The best order of 6 unequal ions in a quartic well

6 classical particles move on the x axis: 2 of kind A (charge q = 2, trap energy 0.5x⁴), 1 of kind B (charge q = 3, trap energy 0.75x⁴), 1 of kind C (charge q = 4, trap energy x⁴) and 2 of kind D (charge q = 9, trap energy 2.25x⁴). A pair at distance r adds qq′/r. Find the order in the ground state, and enclose its energy E₀.

Bounds, including the cost of other orders, are rounded outwards (lower ones down, upper ones up), and the closest rival's energy down and its slack up. Percentages come from the printed bounds.

In a fixed order each pair energy is convex in x′ − x, so it lies above its tangent at trial positions, a constant force qq′/r². The particles then decouple. With G the net force on one from the others, minimizing qx⁴/4 − Gx gives E ≥ E_trial − Σ [qx⁴/4 − Gx + ¾(G⁴/q)^(1/3)] for that whole order. Take ADBCDA at −2.35, −1.441, −0.431, 0.347, 1.442, 2.351. For each later particle, a row gives the distance, the pair energy and the force on that particle.
A₁ | 0.909, 19.802, 21.784 | 1.919, 3.1266, 1.629 | 2.697, 2.9663, 1.1 | 3.792, 4.7468, 1.252 | 4.701, 0.8509, 0.181
D₂ | 1.01, 26.7327, 26.468 | 1.788, 20.1342, 11.261 | 2.883, 28.0957, 9.745 | 3.792, 4.7468, 1.252
B₃ | 0.778, 15.4242, 19.825 | 1.873, 14.4154, 7.696 | 2.782, 2.1567, 0.775
C₄ | 1.095, 32.8767, 30.024 | 2.004, 3.992, 1.992
D₅ | 0.909, 19.802, 21.784
particle | G | qx³ | slack
A₁ | −25.946 | −25.956 | 1.4×10⁻⁶
D₂ | −26.942 | −26.93 | 1.3×10⁻⁶
B₃ | −0.199 | −0.24 | 0.00053
C₄ | 0.17 | 0.167 | 2.8×10⁻⁶
D₅ | 26.933 | 26.986 | 2.5×10⁻⁵
A₆ | 25.984 | 25.989 | 3.6×10⁻⁷
The rows' pair energies sum to 31.4926 + 79.7094 + 31.9963 + 36.8687 + 19.802, and the trap adds 49.9943. The minimum for ADBCDA is therefore in [249.8627, 249.8634].

trial for ADBCDA | lower | upper | gap/E₀
equal spacing 0.9 from −2.25, matched to the equilibrium | 194 | 253 | 24%
equilibrium rounded to 0.1 | 243.1 | 250.6 | 3.0%
equilibrium rounded to 0.01 | 249.68 | 249.87 | 0.076%
equilibrium rounded to 0.001 | 249.86278 | 249.86333 | 0.00022%

The closest rival, ADCADB, taken at −2.35, −1.44, −0.34, 0.35, 1.28, 2.25, has the unbalanced forces 0.041, 0.309, −0.42, 0.41, −0.727, 0.241, so it can't go below its energy less its slack, 250.387 − 0.120 = 250.267. Certifying all 90 orders (up to reflection) at their equilibria, in interval arithmetic, took 0.1 s. The table has the lowest 14 and the highest two.
rank | order | spacings | E, at least
1 | ADBCDA | 0.91, 1.01, 0.78, 1.09, 0.91 | 249.86330
2 | ADCADB | 0.91, 1.10, 0.69, 0.93, 0.97 | 250.385
3 | ADACDB | 0.91, 0.91, 0.69, 1.11, 0.97 | 250.442
4 | ADACBD | 0.90, 0.89, 0.67, 0.74, 0.97 | 250.659
5 | ADABCD | 0.90, 0.88, 0.59, 0.74, 1.05 | 250.690
6 | ADBCAD | 0.90, 0.99, 0.75, 0.65, 0.87 | 250.716
7 | ADBACD | 0.90, 0.98, 0.59, 0.65, 1.04 | 250.767
8 | ADBADC | 0.91, 1.01, 0.62, 0.93, 1.04 | 250.87
9 | ADCBAD | 0.90, 1.07, 0.75, 0.58, 0.87 | 250.88
10 | ADCABD | 0.90, 1.07, 0.66, 0.58, 0.96 | 250.89
11 | ADABDC | 0.91, 0.91, 0.62, 1.03, 1.04 | 250.92
12 | BDACAD | 0.97, 0.90, 0.67, 0.65, 0.87 | 251.22
13 | BDAACD | 0.96, 0.89, 0.52, 0.65, 1.05 | 251.32
14 | BDAADC | 0.97, 0.92, 0.54, 0.93, 1.04 | 251.44
89 | CAABDD | 0.59, 0.46, 0.55, 1.01, 1.38 | 256.53
90 | BAACDD | 0.54, 0.46, 0.61, 1.11, 1.39 | 256.65
The first equilibrium's energy is at most 249.86331. So 249.86330 ≤ E₀ ≤ 249.86331, and the ground state is ADBCDA. Any inequivalent order costs at least 0.52 more, about 0.21% of E₀.